C⁵⁺ beside a point charge of −1 at a separation of 0.3: bounding the mean distance from B from both sides by a moment bootstrap

An electron moves around two fixed point charges on the z axis: A, of charge 6, at z = −0.15, and B, of charge −1, at z = 0.15. Its distances are a from A and b from B. E is the ground-state energy. In atomic units, without the constant Coulomb energy between A and B,
  H = −∇²/2 + V, with V = 1/b − 6/a.
Take it as known from a trial state that E ≤ −15.0041. The trial state's other means are not bounds, however. The task is to bound the mean distance from B in the exact state, without a basis set.

Use the prolate spheroidal coordinates λ = 10(a + b)/3 and μ = 10(a − b)/3, and let p = λ² − μ², so that λ ≥ 1, −1 ≤ μ ≤ 1 and V = 140μ/(3p) − 100λ/(3p). The lowest state is unique and has no nodes, so it is a function of λ and μ. With Δ = ∇²,
  |∇λ|² = 400(λ² − 1)/(9p), |∇μ|² = 400(1 − μ²)/(9p), ∇λ·∇μ = 0, Δλ = 800λ/(9p), Δμ = −800μ/(9p).
The quantity to bound is the mean of O = 3λ/20 − 3μ/20. In the trial state, which comes from a large variational calculation, this mean is about 0.407 (computed).

Let ψ be the lowest state, ⟨X⟩ the mean of X with weight |ψ|², and g = ∇ ln ψ. For any function f, ⟨f(H − E)⟩ = 0, which after integrating by parts reads
  ⟨f|g|²/2 + f(V − E) − Δf/4⟩ = 0.
For any vector field Y, integrating by parts gives
  ⟨Y·g + div Y/2⟩ = 0,
where div(h∇v) = ∇h·∇v + hΔv. Here Y and ∇f must stay bounded near the charges, have no jumps, and grow at most like a power, so that no boundary term is left. The bootstrap keeps a few of these identities, forgets that they come from a wave function, and allows any probability distribution of the configuration and of g that satisfies them. The bound is the most extreme mean of any allowed distribution. An identity that this distribution already satisfies can't improve it alone. One that it violates may not either, if other distributions tie with it. To prove a bound, add the identities with multipliers, so that f and Y become sums. Completing the square in g gives
  ⟨f(V − E) − Δf/4 + div Y/2 − |Y|²/(2f)⟩ ≤ 0, provided that f ≥ 0.
As f ≥ 0, this stays true with E raised to −15.0041. Call the function in these brackets U. Then if O + U ≥ C everywhere, ⟨O⟩ ≥ C, and if O − U ≤ C everywhere, ⟨O⟩ ≤ C. “Proved” means that this was verified rigorously for all configurations by Bernstein subdivision. Proved bounds are rounded outwards. Limits are for ε → 0⁺, and a vanishing probability can still add to a mean that is large there. The distributions are rounded, so they meet even the kept identities only to within about 3% of their terms.

Each round scans a list of 26 simple identities for single additions, taking each f with its matching Y. It also looks for groups, by adding all the identities up to some degree and, if they gain, dropping the least useful in turn. It sets aside additions that gain too little, are numerically doubtful, or would bring more than 6 new identities or 14 in all. Of the rest it keeps the one with the largest estimate of ln(old gap/new gap)/(n + 1), even if another has a better bound. Here n is the number of identities added, and the gap is to the trial state's mean of O. Any other additions shown are picked afterwards, and only if their bounds are worse and don't nearly tie. The tests on the distributions also come afterwards, and play no part in the choice.

First the lower bound. Start with (1) and (2):
  (1) f = 1: ⟨|g|²⟩/2 + 140⟨μ/p⟩/3 − 100⟨λ/p⟩/3 − E = 0.
  (2) Y = ∇λ: ⟨∇λ·g⟩ + 400⟨λ/p⟩/9 = 0.
With f = 0.0022 and Y = 0.004∇λ, ⟨O⟩ ≥ 0.12 is proved.
The allowed distribution with the smallest ⟨O⟩ is about this one (computed), which no wave function has:
  probability 1 at λ = 1.82, μ = 1 (on the axis, 0.12 from B), with g = −1.82∇λ
  probability 2ε at λ = 1, μ = ε − 1 (at A), with g = −1.82∇λ

Round 1. Some of the candidate identities, tested on this distribution with E = −15.0041:
  (3) f = λ: ⟨λ|g|²⟩/2 − 200⟨λ/p⟩/9 − 100⟨λ²/p⟩/3 + 140⟨λμ/p⟩/3 − E⟨λ⟩ = 0.
    Here the left side is 134 − 40 − 81 − 10 + 27 ≈ 30.
  (4) Y = λ∇λ: ⟨λ∇λ·g⟩ + 200⟨λ²/p⟩/3 − 200⟨1/p⟩/9 = 0.
    Here the left side is −147 + 162 − 32 ≈ −17.
  (5) Y = ∇μ: ⟨∇μ·g⟩ − 400⟨μ/p⟩/9 = 0.
    Here the left side is 0 + 25.2 ≈ 25.2.
Adding identities to those kept so far would give (computed):
  (3) and (4): ⟨O⟩ ≥ 0.151
  (5): ⟨O⟩ ≥ 0.334
Keep (5). With f = 0.111 and Y = 0.1∇λ + 0.1∇μ, ⟨O⟩ ≥ 0.33 is proved.
The allowed distribution with the smallest ⟨O⟩ is about this one (computed), which no wave function has:
  probability 0.79 at λ = 1.71, μ = −0.52 (0.18 from A), with g = −0.901∇λ − 0.901∇μ
  probability 0.16 at λ = 2.4, μ = 0.2 (0.33 from B), with g = −0.901∇λ − 0.901∇μ
  probability 0.05 at λ = 1.26, μ = −0.97 (0.044 from A), with g = −0.901∇λ − 0.901∇μ

Round 2. Some of the candidate identities, tested on this distribution with E = −15.0041:
  (6) f = μ: ⟨μ|g|²⟩/2 + 200⟨μ/p⟩/9 − 100⟨λμ/p⟩/3 + 140⟨μ²/p⟩/3 − E⟨μ⟩ = 0.
    Here the left side is −7.7 − 5.0 + 11.5 + 7.2 − 6.4 ≈ −0.4.
  (7) Y = μ∇μ: ⟨μ∇μ·g⟩ + 200⟨1/p⟩/9 − 200⟨μ²/p⟩/3 = 0.
    Here the left side is 4.5 + 9.0 − 10.3 ≈ 3.2.
  (3) as above.
    Here the left side is 32.4 − 15.0 − 38.5 − 16.1 + 27.0 ≈ −10.2.
  (4) as above.
    Here the left side is −54.3 + 77.0 − 9.0 ≈ 13.7.
  (8) Y = λ∇μ: ⟨λ∇μ·g⟩ − 400⟨λμ/p⟩/9 = 0.
    Here the left side is −17.7 + 15.4 ≈ −2.3.
Adding identities to those kept so far would give (computed):
  (3), (4), (6) and (7): ⟨O⟩ ≥ 0.367
  (7): no gain (meaning under about 1% of what is left to gain)
  (3) and (4): ⟨O⟩ ≥ 0.343
  (8): ⟨O⟩ ≥ 0.336
Keep (3), (4), (6) and (7). Leaving one of them out would give, for example (computed):
  (3), (6) and (7) alone: ⟨O⟩ ≥ 0.352
  (3), (4) and (6) alone: ⟨O⟩ ≥ 0.355
With f = 0.1062 + 0.00092λ + 0.003μ and Y = (0.0921 + 0.0026λ)∇λ + (0.1 + 0.005μ)∇μ, ⟨O⟩ ≥ 0.365 is proved.
The allowed distribution with the smallest ⟨O⟩ is about this one (computed), which no wave function has:
  probability 0.44 at λ = 1.95, μ = −1 (on the axis, 0.14 from A), with g = −0.925∇λ − 0.905∇μ
  probability 0.37 at λ = 2.4, μ = 0.1 (0.35 from B), with g = −0.905∇λ − 0.924∇μ
  probability 0.19 at λ = 1, μ = −0.39 (between A and B, 0.092 from A), with g = −0.894∇λ − 0.925∇μ
  probability 0.036ε at λ = 1/ε + 1, μ = 0 (far away, in the midplane), with g = −2.83∇λ

Round 3. Some of the candidate identities, tested on this distribution with E = −15.0041:
  (8) as above.
    Here the left side is −14.1 + 16.8 ≈ 2.7.
  (9) Y = λμ∇μ: ⟨λμ∇μ·g⟩ + 200⟨λ/p⟩/9 − 200⟨λμ²/p⟩/3 = 0.
    Here the left side is 2.4 + 15.2 − 22.8 ≈ −5.2.
  (10) Y = μ²∇λ: ⟨μ²∇λ·g⟩ + 400⟨λμ²/p⟩/9 = 0.
    Here the left side is −18.2 + 15.2 ≈ −3.0.
  (11) Y = λμ∇λ: ⟨λμ∇λ·g⟩ + 200⟨λ²μ/p⟩/3 − 200⟨μ/p⟩/9 = 0.
    Here the left side is 32.3 − 43.2 + 5.3 ≈ −5.6.
  (12) f = μ²: ⟨μ²|g|²⟩/2 − 200⟨1/p⟩/9 + 200⟨μ²/p⟩/3 − 100⟨λμ²/p⟩/3 + 140⟨μ³/p⟩/3 − E⟨μ²⟩ = 0.
    Here the left side is 9.0 − 9.9 + 12.8 − 11.4 − 7.9 + 7.1 ≈ −0.3.
Adding identities to those kept so far would give (computed):
  (8): ⟨O⟩ ≥ 0.370
  (9): ⟨O⟩ ≥ 0.372
  (11): no gain
  (10) and (12): ⟨O⟩ ≥ 0.383
Keep (10) and (12). Leaving one of them out would give, for example (computed):
  (10) alone: ⟨O⟩ ≥ 0.371
  (12) alone: no gain
With f = 0.117 + 0.0012λ + 0.006μ − 0.004μ² and Y = (0.1006 + 0.003λ − 0.006μ²)∇λ + (0.115 + 0.01μ)∇μ, ⟨O⟩ ≥ 0.381 is proved.
The allowed distribution with the smallest ⟨O⟩ is about this one (computed), which no wave function has:
  probability 0.583 at λ = 2.18, μ = −0.8 (0.21 from A), with g = −0.92∇λ − 0.953∇μ
  probability 0.27 at λ = 2.35, μ = 0.1 (0.34 from B), with g = −0.894∇λ − 0.964∇μ
  probability 0.075 at λ = 1, μ = 0.14 (between A and B, 0.13 from B), with g = −0.87∇λ − 0.978∇μ
  probability 0.072 at λ = 1, μ = −0.78 (between A and B, 0.033 from A), with g = −0.9∇λ − 0.965∇μ
  probability 0.021ε at λ = 1/ε + 1, μ = 0 (far away, in the midplane), with g = −2.5∇λ

Round 4. Some of the candidate identities, tested on this distribution with E = −15.0041:
  (8) as above.
    Here the left side is −15.9 + 16.4 ≈ 0.5.
  (13) f = λ²: ⟨λ²|g|²⟩/2 + 200⟨1/p⟩/9 − 200⟨λ²/p⟩/3 − 100⟨λ³/p⟩/3 + 140⟨λ²μ/p⟩/3 − E⟨λ²⟩ = 0.
    Here the left side tends to +∞.
  (14) Y = λ²∇λ: ⟨λ²∇λ·g⟩ + 800⟨λ³/p⟩/9 − 400⟨λ/p⟩/9 = 0.
    Here the left side tends to −∞.
  (15) Y = μ²∇μ: ⟨μ²∇μ·g⟩ + 400⟨μ/p⟩/9 − 800⟨μ³/p⟩/9 = 0.
    Here the left side is −3.3 − 10.7 + 14.2 ≈ 0.2.
Adding identities to those kept so far would give (computed):
  (8): no gain
  (8), (13) and (14): ⟨O⟩ ≥ 0.3903
  (15): no gain
Keep (8), (13) and (14). Leaving one of them out would give, for example (computed):
  (8) and (13) alone: ⟨O⟩ ≥ 0.3872
  (13) and (14) alone: ⟨O⟩ ≥ 0.3837
With f = 0.1081 − 0.0147λ + 0.00575μ + 0.00086λ² − 0.0027μ² and Y = (0.08483 − 0.009λ + 0.0007λ² − 0.006μ²)∇λ + (0.105 − 0.014λ + 0.0077μ)∇μ, ⟨O⟩ ≥ 0.3894 is proved.

Now the upper bound. Start with (1) and (2).
No bound is found with these alone, so the search first adds (3) and (8).
With f = 0.007 + 0.01λ and Y = 0.02∇λ + 0.016λ∇μ, ⟨O⟩ ≤ 0.507 is proved.
The allowed distribution with the largest ⟨O⟩ is about this one (computed), which no wave function has:
  probability 0.988 at λ = 1.85, μ = −0.64 (0.18 from A), with g = −0.784∇λ − 1.16∇μ
  probability 0.012 at λ = 1.3, μ = −1 (on the axis, 0.045 from A), with g = −∇λ − 1.04∇μ
  probability 0.89ε at λ = 1/ε + 1, μ = 0 (far away, in the midplane), with g = −1.6∇μ

Round 1. Some of the candidate identities, tested on this distribution with E = −15.0041:
  (5) as above.
    Here the left side is −10.0 + 10.1 ≈ 0.1.
  (6) as above.
    Here the left side is −10.9 − 5.1 + 13.7 + 7.1 − 9.7 ≈ −4.9.
  (4) as above.
    Here the left side is −51.9 + 76.8 − 7.7 ≈ 17.2.
  (16) Y = μ∇λ: ⟨μ∇λ·g⟩ + 400⟨λμ/p⟩/9 = 0.
    Here the left side is 18.2 − 18.3 ≈ −0.1.
Adding identities to those kept so far would give (computed):
  (4), (5) and (6): ⟨O⟩ ≤ 0.422
  (5): ⟨O⟩ ≤ 0.505
  (16): no gain
Keep (4), (5) and (6). Leaving one of them out would give, for example (computed):
  (5) and (6) alone: ⟨O⟩ ≤ 0.459
  (4) and (5) alone: ⟨O⟩ ≤ 0.458
With f = 0.07756 + 0.01816λ − 0.008μ and Y = (0.08322 + 0.01λ)∇λ + (0.084 + 0.0146λ)∇μ, ⟨O⟩ ≤ 0.4226 is proved.
The allowed distribution with the largest ⟨O⟩ is about this one (computed), which no wave function has:
  probability 0.74 at λ = 2.18, μ = −0.44 (0.26 from A), with g = −0.87∇λ − 0.96∇μ
  probability 0.16 at λ = 1.43, μ = −1 (on the axis, 0.065 from A), with g = −0.874∇λ − 0.94∇μ
  probability 0.1 at λ = 1, μ = −0.08 (between A and B, 0.14 from A), with g = −0.967∇λ − 1.02∇μ
  probability 0.38ε at λ = 1/ε + 1, μ = 1 (far away, on the axis, on the side of B), with g = −0.551∇λ − 0.804∇μ

Round 2. Some of the candidate identities, tested on this distribution with E = −15.0041:
  (12) as above.
    Here the left side is 5.2 − 9.2 + 12.3 − 9.6 − 7.8 + 4.6 ≈ −4.5.
  (10) as above.
    Here the left side is −10.8 + 12.8 ≈ 2.0.
  (17) f = λμ: ⟨λμ|g|²⟩/2 + 140⟨λμ²/p⟩/3 − 100⟨λ²μ/p⟩/3 − E⟨λμ⟩ = 0.
    Here the left side is −13.9 + 13.4 + 22.0 − 8.5 ≈ 13.0.
  (11) as above.
    Here the left side is 22.2 − 44.0 + 5.2 ≈ −16.6.
  (16) as above.
    Here the left side is 16.6 − 17.0 ≈ −0.4.
Adding identities to those kept so far would give (computed):
  (10) and (12): ⟨O⟩ ≤ 0.4179
  (11) and (17): ⟨O⟩ ≤ 0.4197
  (10): ⟨O⟩ ≤ 0.4200
  (16): no gain
Keep (10) and (12). With f = 0.07886 + 0.01704λ − 0.0086μ − 0.0015μ² and Y = (0.08353 + 0.009λ − 0.0005μ²)∇λ + (0.085 + 0.0141λ)∇μ, ⟨O⟩ ≤ 0.4181 is proved.
The allowed distribution with the largest ⟨O⟩ is about this one (computed), which no wave function has:
  probability 0.884 at λ = 1.91, μ = −0.62 (0.19 from A), with g = −0.865∇λ − 0.964∇μ
  probability 0.063 at λ = 1, μ = 0.2 (between A and B, 0.12 from B), with g = −0.983∇λ − 1.05∇μ
  probability 0.053 at λ = 5.5, μ = 1 (on the axis, 0.68 from B), with g = −0.816∇λ − ∇μ
  probability 0.26ε at λ = 1/ε + 1, μ = 1 (far away, on the axis, on the side of B), with g = −0.528∇λ − 0.827∇μ
  probability 0.14ε at λ = 1, μ = ε − 1 (at A), with g = −0.893∇λ − 0.962∇μ

Round 3. Some of the candidate identities, tested on this distribution with E = −15.0041:
  (15) as above.
    Here the left side is −2.9 − 9.9 + 11.8 ≈ −1.0.
  (17) as above.
    Here the left side is −12.0 + 13.1 + 20.5 − 7.2 ≈ 14.4.
  (11) as above.
    Here the left side is 16.0 − 41.0 + 5.0 ≈ −20.0.
  (9) as above.
    Here the left side is 7.9 + 14.7 − 18.8 ≈ 3.8.
  (13) as above.
    Here the left side tends to +∞.
  (14) as above.
    Here the left side tends to −∞.
Adding identities to those kept so far would give (computed):
  (15): ⟨O⟩ ≤ 0.4165
  (11) and (17): ⟨O⟩ ≤ 0.4153
  (9): ⟨O⟩ ≤ 0.4151
  (11): ⟨O⟩ ≤ 0.4164
  (13) and (14): ⟨O⟩ ≤ 0.4153
Keep (9). With f = 0.0764 + 0.01816λ − 0.0073μ − 0.0018μ² and Y = (0.08096 + 0.01λ + 0.00009μ²)∇λ + (0.08 + 0.01744λ + 0.001λμ)∇μ, ⟨O⟩ ≤ 0.4156 is proved.
One more round was tried, but did not end in a better proved bound.

Together, 0.3894 ≤ ⟨O⟩ ≤ 0.4156.